A semiclassical series with a proved remainder for a deep well in two dimensions

(a) A particle in two dimensions has H = −∇² + V with V = g²F² and F = r⁵ + r³ + r (ħ²/2m = 1). E₀ is its lowest energy. Enclose E₀ for every g > 0.
(b) As in (a), with F = r⁵ + r³ + 2r.
(c) As in (a), with F = r⁵ + r³ + 4r.

Bounds are rounded outwards (lower ones down, upper ones up). Percentage gaps come from the rounded numbers as printed.

(a) The ground state has no node, so work among radial states. Here ∇²ψ = ψ″ + ψ′/r, with weight r.

If exp(−∫W) decays, E₀ lies between the extremes of the local energy U = V + div W − W², where div W = W′ + W/r. With W = gF + W₁, U = g(div F − 2FW₁) + A, where A = div W₁ − W₁². F grows while the corrections stay bounded, so the decay is assured.

Here div F = 6r⁴ + 4r² + 2, which is 2 where F = 0. W₁ = r(3r² + 2)/((r² + r + 1)(r² − r + 1)) makes the bracket equal to that everywhere, and A = −(9r⁶ + 10r⁴ − 8r² − 4)/((r² + r + 1)²(r² − r + 1)²). Now
  (r² − r + 1)²(r² + r + 1)²(A + 2) = 2r⁸ − 5r⁶ − 4r⁴ + 12r² + 6 = r²(r² − 2)²(2r² + 3) + 6 ≥ 0
  (r² − r + 1)²(r² + r + 1)²(4 − A) = 4r⁸ + 17r⁶ + 22r⁴ ≥ 0
so 2g − 2 ≤ E₀ ≤ 2g + 4.

At three couplings, the last bounds on E₀ and their gap as a share of the energy itself are
g | lower | upper | numerical (uncertified) | gap
8 | 14.0 | 20.0 | 19.8 | 30%
32 | 62.0 | 68.0 | 68.0 | 8.8%
128 | 254.0 | 260.0 | 260.0 | 2.3%

(b) Here div F = 6r⁴ + 4r² + 4, which is 4 where F = 0. W₁ = r(3r² + 2)/(r⁴ + r² + 2) makes the bracket equal to that everywhere, and A = −(r² + 2)(9r⁴ − 8r² − 4)/(r⁴ + r² + 2)². Now
  (r⁴ + r² + 2)²(A + 3/2) = 3r⁸/2 − 6r⁶ − 5r⁴/2 + 26r² + 14 = r²(r² − 3)²(3r²/2 + 3) + 2(r² − 1/4)² + 111/8 ≥ 0
  (r⁴ + r² + 2)²(7/3 − A) = 7r⁸/3 + 41r⁶/3 + 65r⁴/3 − 32r²/3 + 4/3 = (64/3)(r² − 1/4)² + 7r⁸/3 + 41r⁶/3 + r⁴/3 ≥ 0
so 4g − 3/2 ≤ E₀ ≤ 4g + 7/3.

At three couplings, the last bounds on E₀ and their gap as a share of the energy itself are
g | lower | upper | numerical (uncertified) | gap
2 | 6.5 | 10.4 | 10.2 | 38%
8 | 30.5 | 34.4 | 34.1 | 11%
32 | 126.5 | 130.4 | 130.0 | 3.0%

(c) Here div F = 6r⁴ + 4r² + 8, which is 8 where F = 0. W₁ = r(3r² + 2)/(r⁴ + r² + 4) makes the bracket equal to that everywhere, and A = −(9r⁶ + 10r⁴ − 44r² − 16)/(r⁴ + r² + 4)². Now
  (r⁴ + r² + 4)²(A + 1) = r⁸ − 7r⁶ − r⁴ + 52r² + 32 = r²(r² − 19/4)²(r² + 5/2) + (3/16)(r² − 47/4)² + 1565/256 ≥ 0
  (r⁴ + r² + 4)²(13/8 − A) = 13r⁸/8 + 49r⁶/4 + 197r⁴/8 − 31r² + 10 = (961/40)(r² − 20/31)² + 13r⁸/8 + 49r⁶/4 + 3r⁴/5 ≥ 0
so 8g − 1 ≤ E₀ ≤ 8g + 13/8.

At three couplings, the last bounds on E₀ and their gap as a share of the energy itself are
g | lower | upper | numerical (uncertified) | gap
1/2 | 3.00 | 5.63 | 5.31 | 50%
2 | 15.00 | 17.63 | 17.19 | 15%
8 | 63.00 | 65.63 | 65.06 | 4.0%